Choosing moments to bound the energy of a seven-site cluster with 11 bonds in the Hubbard model

The seven sites have one orbital each, and the 11 bonds are 1–2–…–7, 1–7, 2–6, 2–7, 3–7 and 4–6. The Hamiltonian is H = −t Σ hᵢⱼ + U Σ nᵢ↑nᵢ↓, where hᵢⱼ = Σσ (c†ᵢσ cⱼσ + h.c.) hops along a bond. Here t = 1 and U = 4, so energies are in units of t.

E₀ is the lowest energy of this finite lattice model with seven electrons. Which of 10 families of constraints raise a lower bound on it most cheaply?

Bounds are rounded outwards (lower ones down, upper ones up), and in the table of candidates, shares between 1.5% and 2% are rounded down. Unless stated otherwise, gaps and percentages come from the printed numbers.

The one-electron levels are −3.339, −1.514, −0.267, 0.510, 1, 1.211 and 2.400, so seven free electrons leave an open shell, with one in the orbital at 0.510, at a total of −9.73. With the interaction, the best determinant found gives E₀ ≤ −3.7999, and a Lanczos vector of spin 1/2 over 1225 determinants gives E₀ ≤ −4.4360. Their difference, 0.6361, serves as the correlation energy.

A ground state chosen with total Sᶻ = ½ makes the matrix ⟨A†B⟩ positive semidefinite for A, B in any list of operators, and has ⟨A†(Σnᵢ − 7)⟩ = ⟨A†(Sᶻ − ½)⟩ = 0, so the least ⟨H⟩ under these conditions is a lower bound. The first list has 1, cᵢσ, nᵢ, nᵢ↑nᵢ↓, cᵢ↑cᵢ↓, the spins Sᵢ and their adjoints. Averaging over the symmetry (2↔7) leaves 223 unknown moments, and the bound is −9.1669. No state has the optimal moments found. They make site 6 empty, single and double with probabilities p₀ = 0.000, p₁ = 1.000 and p₂ = 0.000, for which Cauchy–Schwarz limits √(⟨h₂₆⟩² + ⟨h₄₆⟩² + ⟨h₅₆⟩² + ⟨h₆₇⟩²) to √(8p₁)(√p₀ + √p₂) = 0.00, yet they have √(0.502² + 0.538² + 1.506² + 0.502²) = 1.75.

At site 3 the equations of motion are
  [c₃↑, H] = −c₂↑ − c₄↑ − c₇↑ + 4n₃↓c₃↑,
  [n₃↓c₃↑, H] = 4n₃↓c₃↑ − (n₃↓c₂↑ − S⁻₃c₂↓ + c†₂↓c₃↑c₃↓) − (n₃↓c₄↑ − S⁻₃c₄↓ + c†₄↓c₃↑c₃↓) − (n₃↓c₇↑ − S⁻₃c₇↓ + c†₇↓c₃↑c₃↓).
They suggest some of these 10 candidates, each taken together with adjoints, spin-rotated images and i ↔ j:
- Hubbard operators: nᵢ↓cᵢ↑ on the 7 sites
- hops: Σσ c†ᵢσ cⱼσ on the 11 bonds
- triplet pairs: cᵢ↑cⱼ↑ on the 11 bonds
- spin-dressed electrons: Sᶻᵢcⱼ↑ + S⁻ᵢcⱼ↓ on the 11 bonds
- pair-dressed holes: c†ⱼ↓cᵢ↑cᵢ↓ on the 11 bonds
- electron triples: cᵢ↑cᵢ↓cⱼ↑ on the 11 bonds
- exchange operators: Sᵢ·Sⱼ on the 11 bonds
- distant pairs: cᵢσ cₖσ′ on the 8 pairs i, k two bonds apart
- two-site density matrices: ρ ⪰ 0 on the 11 bonds
- three-site density matrices: ρ ⪰ 0 on the 18 connected triples

Each round tries every candidate left. The table gives the share of the remaining gap that it closes, and in brackets the moments that it adds. Of those that close at least 2% and a third of the round's largest share, the best per added moment is kept. A row ends when its family is kept. We stop after six rounds. Figures for sets whose bounds aren't printed use unrounded values.

candidate | round 1 | round 2 | round 3 | round 4 | round 5 | round 6
Hubbard operators | 73% (94) | 62% (48)
hops | 42% (202) | 14% (172) | 1% (172) | 1% (129) | 3% (95) | 1% (95)
triplet pairs | 1.5% (136) | 4% (121) | 0.3% (121) | <0.1% (121) | 1% (65) | 0.1% (65)
spin-dressed electrons | <0.1% (432) | 17% (386) | 58% (505)
pair-dressed holes | 36% (355) | 6% (325) | 13% (459) | 17% (716)
electron triples | 0% (363) | 4% (331) | 1% (331) | 0.5% (297) | 9% (100)
exchange operators | 0% (133) | 1.9% (133) | 0.2% (133) | <0.1% (115) | 0.1% (115) | <0.1% (115)
distant pairs | 7% (182) | 10% (182) | 1% (158) | 3% (158) | 5% (116) | 3% (116)
two-site density matrices | 40% (46)
three-site density matrices | 65% (1855) | 42% (1809) | 37% (1773) | 20% (1468) | 23% (1179) | 17% (1179)

round | added | moments | largest block | seconds for the kept set | E₀ ≥ | gap/correlation energy
1 | two-site density matrices | 269 | 17 | 0.2 | −7.2869 | 448%
2 | Hubbard operators | 317 | 17 | 0.2 | −5.5327 | 172%
3 | spin-dressed electrons | 822 | 27 | 0.7 | −4.8917 | 72%
4 | pair-dressed holes | 1538 | 42 | 2.6 | −4.8163 | 60%
5 | electron triples | 1638 | 42 | 2.3 | −4.7803 | 54%
6 | three-site density matrices | 2817 | 42 | 13 | −4.7209 | 45%

The spin-dressed electrons work together with the two-site density matrices: they raise the bound by under 0.001 in round 1, but by 0.497 in round 2. Once the two-site density matrices are in, the gain from hops falls from 1.991 to 0.410. Leaving one family out of the final set multiplies its gap by 1.00 (two-site density matrices), 2.8 (Hubbard operators), 1.90 (spin-dressed electrons), 1.26 (pair-dressed holes), 1.02 (electron triples) and 1.21 (three-site density matrices).

Here are some uncertified moments of the optima found, beside the symmetry-averaged trial state's. Some spin correlations are left out.

moment | round 1 | round 2 | round 6 | trial state
⟨n₁⟩ | 1.013 | 1.030 | 1.012 | 1.063
⟨n₂⟩ | 0.984 | 0.957 | 0.971 | 0.852
⟨n₃⟩ | 1.019 | 1.026 | 1.059 | 1.135
⟨n₄⟩ | 1.003 | 1.018 | 1.025 | 1.098
⟨n₅⟩ | 1.001 | 1.005 | 0.981 | 0.997
⟨n₆⟩ | 0.996 | 1.008 | 0.980 | 1.003
⟨n₁↑n₁↓⟩ | 0.047 | 0.067 | 0.072 | 0.081
⟨n₂↑n₂↓⟩ | 0.039 | 0.084 | 0.099 | 0.072
⟨n₃↑n₃↓⟩ | 0.059 | 0.098 | 0.142 | 0.201
⟨n₄↑n₄↓⟩ | 0.066 | 0.107 | 0.121 | 0.176
⟨n₅↑n₅↓⟩ | 0.066 | 0.083 | 0.089 | 0.115
⟨n₆↑n₆↓⟩ | 0.063 | 0.096 | 0.103 | 0.129
⟨h₁₂⟩ | 0.756 | 0.673 | 0.659 | 0.436
⟨h₂₃⟩ | 0.727 | 0.634 | 0.596 | 0.448
⟨h₂₆⟩ | 0.779 | 0.630 | 0.574 | 0.536
⟨h₂₇⟩ | 0.545 | 0.740 | 0.637 | 1.366
⟨h₃₄⟩ | 1.125 | 0.946 | 1.064 | 1.323
⟨h₄₅⟩ | 1.021 | 0.957 | 0.800 | 0.735
⟨h₄₆⟩ | 0.498 | 0.533 | 0.395 | 0.237
⟨S₁·S₂⟩ | – | – | −0.209 | −0.019
⟨S₂·S₃⟩ | – | – | −0.160 | −0.018
⟨S₂·S₆⟩ | – | – | −0.141 | −0.036
⟨S₂·S₇⟩ | – | – | −0.086 | −0.429
⟨S₃·S₄⟩ | – | – | −0.326 | −0.446
⟨S₄·S₅⟩ | – | – | −0.206 | −0.112

With the multipliers checked in interval arithmetic, the families kept give −4.7209 ≤ E₀ ≤ −4.4360. For other values of U, here is the bracket with the first list and Hubbard operators, and the share of it that one more family closes. Families that would need 1800 moments or more in the original model are left out.

U | −8 | −2 | 1 | 2 | 8 | 16
E₀ ≤ | −28.917 | −13.703 | −8.058 | −6.612 | −2.642 | −1.443
E₀ ≥ | −30.243 | −14.044 | −8.186 | −7.138 | −3.964 | −2.327
hops | 0% | 0% | 0% | 2% | 0% | 0%
triplet pairs | 0% | 0% | 0% | 0% | 0% | 0%
spin-dressed electrons | 15% | 30% | 69% | 74% | 72% | 80%
pair-dressed holes | 29% | 35% | 24% | 22% | 7% | 4%
electron triples | 0% | 0% | 0% | 0% | 0% | 0%
exchange operators | 0% | 0% | 0% | 0% | 0% | 0%
distant pairs | 0% | 0% | 0% | 0% | 0% | 0%
two-site density matrices | 18% | 14% | 4% | 16% | 17% | 17%